Casimir bounds for Fe₉ as a fan of 7 triangles

All 9 sites are Fe³⁺ (s = 5/2). H = Σ J Sᵢ·Sⱼ over 15 bonds (model values, cm⁻¹):
J = 50 on 1–2, 2–9, 3–9, 4–5, 6–9, 7–8, 7–9
J = 40 on 1–9, 4–9, 5–9, 8–9
J = 20 on 2–3, 3–4, 5–6, 6–7
Bound E₀, the lowest of its 1.0×10⁷ energies, by splitting H into solvable pieces.

Bounds are rounded outwards (lower ones down, upper ones up). Gaps, the slack and its shares come from the printed numbers.

If H is a sum of pieces, E₀ is at least the sum of their lowest eigenvalues. S(A) sums the spins on the sites A, so S(A)² = Σ s(s+1) + 2Σ Sᵢ·Sⱼ. Two such spins of sizes a and b, coupled to c (written a ⊗ b → c), have S(A)·S(B) = [c(c+1) − a(a+1) − b(b+1)]/2. Images are under (1 8)(2 7)(3 6)(4 5).

Minimizing each bond, E₀ ≥ −7×50×(5/2)×(5/2 + 1) − 4×40×(5/2)×(5/2 + 1) − 4×20×(5/2)×(5/2 + 1) = −5162.5. That would need S₉·S(1…8) = −8×8.75 = −70, below its minimum −52.5.

A star is a site with some of its neighbours. A linear program shares the couplings among stars:
  10 S₉·S(1,2,3,4,6,7) ≥ −10×(5/2)×(15 + 1) = −400; likewise S₉·S(2,3,5,6,7,8)
  30 S₉·S(1,3,4,5,6,8) ≥ −30×(5/2)×(15 + 1) = −1200
  20 S₂·S(1,3) ≥ −20×(5/2)×(5 + 1) = −300; likewise S₇·S(6,8)
  30 S₂·S(1,9) ≥ −30×(5/2)×(5 + 1) = −450; likewise S₇·S(8,9)
  20 S₄·S(3,5) ≥ −20×(5/2)×(5 + 1) = −300; likewise S₅·S(4,6)
  10 S₄·S₅ ≥ −10×(5/2)×(5/2 + 1) = −87.5
Pairs in several pieces get their full J: 30 + 20 = 50 on 1–2; 30 + 10 = 40 on 1–9, 4–9; 30 + 2×10 = 50 on 2–9, 3–9; 2×20 + 10 = 50 on 4–5 (and pairs equivalent by symmetry). So E₀ ≥ −2×400 − 1200 − 2×300 − 2×450 − 2×300 − 87.5 = −4187.5. No weights do better: ⟨Sᵢ·Sⱼ⟩ = −8.75 on 1–2, 4–5, 7–8; −6.25 on 1–9, 2–3, 2–9, 3–4, 4–9, 5–6, 5–9, 6–7, 7–9, 8–9; −7.5 on 3–9, 6–9 obeys all such inequalities at this energy. But it makes S(1,2,9)² = 26.25 + 2×(−8.75 − 2×6.25) = −16.25, below its minimum 0.75.

Adding triangles:
  20 S(1,2,9)² ≥ 20×(1/2)×(3/2) = 15; likewise S(7,8,9)²
  10 S₂·S(1,3) ≥ −10×(5/2)×(5 + 1) = −150; likewise S₇·S(6,8)
  5 S(2,3,9)² ≥ 5×(1/2)×(3/2) = 3.75; likewise S(6,7,9)²
  10 S(3,4,9)² ≥ 10×(1/2)×(3/2) = 7.5; likewise S(5,6,9)²
  10 S(4,5,9)² ≥ 10×(1/2)×(3/2) = 7.5
  20 S₉·S(3,6) ≥ −20×(5/2)×(5 + 1) = −300
  30 S₄·S₅ ≥ −30×(5/2)×(5/2 + 1) = −262.5
Pairs in several pieces get their full J: 40 + 10 = 50 on 1–2, 2–9; 2×10 = 20 on 2–3; 2×20 + 10 = 50 on 3–9; 30 + 20 = 50 on 4–5; 2×20 = 40 on 4–9 (and pairs equivalent by symmetry). Subtract the squares' s(s+1) terms, 240×8.75 = 2100. So E₀ ≥ 2×15 − 2×150 + 2×3.75 + 2×7.5 + 7.5 − 300 − 262.5 − 2100 = −2902.5. Bicliques such as S(1,3)·S(2,9) gain nothing.

S(A)², S(B)² and S(A)·S(B) commute, so mixed pieces are solvable too, bonded or not:
  11 S₉·S(1,2,3,6) + 2.5 S(1,2,3,6)² is least at 5/2 ⊗ 5 → 5/2: 11×(−15) + 2.5×30 = −90 [2 images]
  15 S(1,3)·S(2,9) − 2.5 S(1,3)² + 12.5 S(2,9)² is least at 5 ⊗ 3 → 2: 15×(−18) − 2.5×30 + 12.5×12 = −195 [2 images]
  13 S(3,5)·S(4,9) + 2.5 S(3,5)² + 10 S(4,9)² is least at 5 ⊗ 3 → 2: 13×(−18) + 2.5×30 + 10×12 = −39 [2 images]
  −5 S₃·S(5,6) + 3.5 S(5,6)² is least at 5/2 ⊗ 1 → 7/2: −5×2.5 + 3.5×2 = −5.5 [2 images]
  −5 S₃·S(7,8) + 3 S(7,8)² is least at 5/2 ⊗ 2 → 9/2: −5×5 + 3×6 = −7 [2 images]
  14 S₉·S(1,2) + 12 S(1,2)² is least at 5/2 ⊗ 2 → 1/2: 14×(−7) + 12×6 = −26 [2 images]
  7 S₉·S(4,5) + 12 S(4,5)² is least at 5/2 ⊗ 1 → 3/2: 7×(−3.5) + 12×2 = −0.5
Pairs in several pieces get their full J: 24 + 15 + 6 + 5 = 50 on 1–2; 5 − 5 = 0 on 1–3, 1–6, 2–6, 3–5; 15 + 14 + 11 = 40 on 1–9; 15 + 5 = 20 on 2–3; 25 + 14 + 11 = 50 on 2–9; 13 + 7 = 20 on 3–4; 2×5 − 2×5 = 0 on 3–6; 15 + 13 + 2×11 = 50 on 3–9; 24 + 2×13 = 50 on 4–5; 20 + 13 + 7 = 40 on 4–9 (and pairs equivalent by symmetry). Subtract the squares' s(s+1) terms, 208×8.75 = 1820. So E₀ ≥ −2×90 − 2×195 − 2×39 − 2×5.5 − 2×7 − 2×26 − 0.5 − 1820 = −2545.5.

Any state's mean energy bounds E₀ from above. A collinear state with 2, 4, 7, 9 down frustrates 2–9, 4–9, 5–6, 7–9 and gives −5×312.5 − 3×250 − 3×125 + 125 + 250 + 2×312.5 = −1687.5. In a coupled state Sᵢ acts as gᵢS(A) (projection theorem), with g = 1 at first. Joining A to B adds the energy K times the product S(A)·S(B), where K = Σ J gᵢgⱼ over the bonds between them:
  Align S(3,6) to 5: g = 1/2.
  S₄ with S₅, 5/2 ⊗ 5/2 → 0: product (0 − 8.75 − 8.75)/2 = −8.75, K = 50, energy −437.5.
  S₁ with S₂, 5/2 ⊗ 5/2 → 1: product (2 − 8.75 − 8.75)/2 = −7.75, K = 50, energy −387.5; g scales by 1/2 and 1/2.
  S₇ with S₈, 5/2 ⊗ 5/2 → 1: product (2 − 8.75 − 8.75)/2 = −7.75, K = 50, energy −387.5; g scales by 1/2 and 1/2.
  S(1,2) with S(3,6), 1 ⊗ 5 → 6: product (42 − 2 − 30)/2 = 5, K = 20×(1/2)×(1/2) = 5, energy 25; g scales by (2 + 5)/42 = 1/6 and 5/6.
  S(1,2,3,6) with S(7,8), 6 ⊗ 1 → 7: product (56 − 42 − 2)/2 = 6, K = 20×(5/12)×(1/2) = 25/6, energy 25; g scales by (42 + 6)/56 = 6/7 and 1/7.
  S(1,2,3,6,7,8) with S₉, 7 ⊗ 5/2 → 9/2: product (24.75 − 56 − 8.75)/2 = −20, K = 2×40×(1/14) + 2×50×(1/14) + 2×50×(5/14) = 340/7, energy −6800/7.
So E₀ ≤ −437.5 − 2×387.5 + 2×25 − 6800/7 = −29875/14, with S = 9/2 carried by S(1,2,3,6,7,8,9).

method | certified E₀ | relative gap to −2296.2
15 bonds | ≥ −5162.5 | 125%
+ 273 stars | ≥ −4187.5 | 82%
+ 7 triangles | ≥ −2902.5 | 26%
+ 6 bicliques | ≥ −2902.5 | 26%
13 pieces as above | ≥ −2545.5 | 11%
best mixed pieces found (0.4 s) | ≥ −2428.2 | 5.7%
SDP, ⟨O†O⟩ ≥ 0 for O linear in the spins (20 moments, <0.1 s) | ≥ −2729.9 | 19%
SDP, O quadratic (366 moments, 0.1 s) | ≥ −2321.4 | 1.1%
collinear | ≤ −1687.5 | 27%
coupled | ≤ −2133.9 | 7.1%
matrix-product state (80 multiplets kept, S = 9/2, 2 s) | ≤ −2296.2 | 0

Uncertified ⟨Sᵢ·Sⱼ⟩, averaged over images, in the matrix-product state (coupled state in brackets): −7.04 (−7.75) on 1–2, −3.21 (−1.43) on 1–9, −4.01 (1.25) on 2–3, −0.28 (−1.43) on 2–9, −3.29 (0.00) on 3–4, −5.52 (−7.14) on 3–9, −7.73 (−8.75) on 4–5, −0.97 (0.00) on 4–9. The last split's slack, −2296.2 + 2545.5 = 249.3, divides among its pieces by how far their means in that state (from unrounded correlations) exceed their minima:
piece | mean | minimum | share with images
15 S(1,3)·S(2,9) − 2.5 S(1,3)² + 12.5 S(2,9)² | −156 | −195 | 31%
13 S(3,5)·S(4,9) + 2.5 S(3,5)² + 10 S(4,9)² | −7 | −39 | 26%
14 S₉·S(1,2) + 12 S(1,2)² | −7.7 | −26 | 15%
−5 S₃·S(5,6) + 3.5 S(5,6)² | 10 | −5.5 | 12%
11 S₉·S(1,2,3,6) + 2.5 S(1,2,3,6)² | −79.3 | −90 | 9%
7 S₉·S(4,5) + 12 S(4,5)² | 11 | −0.5 | 5%
−5 S₃·S(7,8) + 3 S(7,8)² | −3.6 | −7 | 3%
Rounding makes the shares total 101%.